Is the ground state in a magnetic field rotationally symmetric?

(a) A particle in the plane has H = −∇² − BL + B²r²/4 + v, with L its angular momentum, B = 1 and v = r⁶/2 − 2r². Let E(m) be its lowest energy with L = m. Without a field the ground state has m = 0. Prove or refute that it still has.
(b) As in (a), with B = 6.

Bounds are rounded outwards (lower ones down, upper ones up). Differences and percentages come from the rounded numbers as printed.

(a) For ψ = rᵐe^(imθ)f(r) with m ≥ 0, f is a radial function in 2m + 2 dimensions with V = v + B²r²/4 − mB, and E(−m) = E(m) + 2mB.

For m = 0, V = r⁶/2 − 7r²/4. The state ψ = e^(−ar²/2) has ⟨rⁿ⁺²⟩/⟨rⁿ⟩ = (n + 2)/(2a), and kinetic energy a. So ⟨H⟩ = a + 3/a³ − 7/(4a), which has a minimum near a = 1.50, and a = 3/2 gives E(0) ≤ 3/2 + 8/9 − 7/6 = 11/9 < 1.23.

For m = 1, V = r⁶/2 − 7r²/4 − 1. For real W(r), integrating ‖f′ + Wf‖² by parts gives H = A†A + U, with A = d/dr + W and U = V + div W − W², where div W = W′ + 3W/r (it is enough to treat f that vanish near r = 0). As A†A ≥ 0, E(1) ≥ inf U, and a number lies under U if the difference can be written with no negative term. With W = br³ + ar, U = (1/2 − b²)r⁶ − 2abr⁴ + (−a² + 6b − 7/4)r² + 4a − 1, and inf U is largest near a = 0.793 and b = 0.517. For W = r³/2 + 5r/6,
  div W = 3r² + 10/3 and W² = r⁶/4 + 5r⁴/6 + 25r²/36
  U = r⁶/4 − 5r⁴/6 + 5r²/9 + 7/3
  U − 25/12 = r⁶/4 − 5r⁴/6 + 5r²/9 + 1/4 = (r² − 11/6)²(r²/4 + 47/672) + (3/224)(r² − 19/18)² ≥ 0
so E(1) ≥ 25/12 > 2.08.

With the same W, each further unit of m adds 2W/r − B = r² + 2/3 to U. So the bound holds for every m ≥ 1, and the claim is true here.

Uncertified, the levels for m = 0 to 2 are 0.943, 2.340 and 4.607. The proved E(1) − E(0) ≥ 2.08 − 1.23 = 0.85 is 61% of the numerical difference.

(b) For m = 2, V = r⁶/2 + 7r² − 12. The state f = e^(−ar²/2) has ⟨rⁿ⁺²⟩/⟨rⁿ⟩ = (n + 6)/(2a), and kinetic energy 3a. So ⟨H⟩ = 3a + 30/a³ + 21/a − 12, which has a minimum near a = 3.16, and a = 3 gives E(2) ≤ 9 + 10/9 + 7 − 12 = 46/9 < 5.12.

For m = 0, V = r⁶/2 + 7r². For real W(r), integrating ‖ψ′ + Wψ‖² by parts gives H = A†A + U, with A = d/dr + W and U = V + div W − W², where div W = W′ + W/r (it is enough to treat ψ that vanish near r = 0). As A†A ≥ 0, E(0) ≥ inf U, and a number lies under U if the difference can be written with no negative term. With W = ar, U = r⁶/2 + (7 − a²)r² + 2a, and inf U is largest near a = 2.68. For W = 8r/3,
  div W = 16/3 and W² = 64r²/9
  U = r⁶/2 − r²/9 + 16/3
  U − 191/36 = r⁶/2 − r²/9 + 1/36 = (r² − 1/3)²(r²/2 + 1/4) + r⁴/12 ≥ 0
so E(0) ≥ 191/36 > 5.30.

So the claim is false. Uncertified, the levels for m = 0 to 4 are 5.430, 5.091, 5.035, 5.284 and 5.849. The proved E(0) − E(2) ≥ 5.3 − 5.12 = 0.18 is 46% of the numerical difference.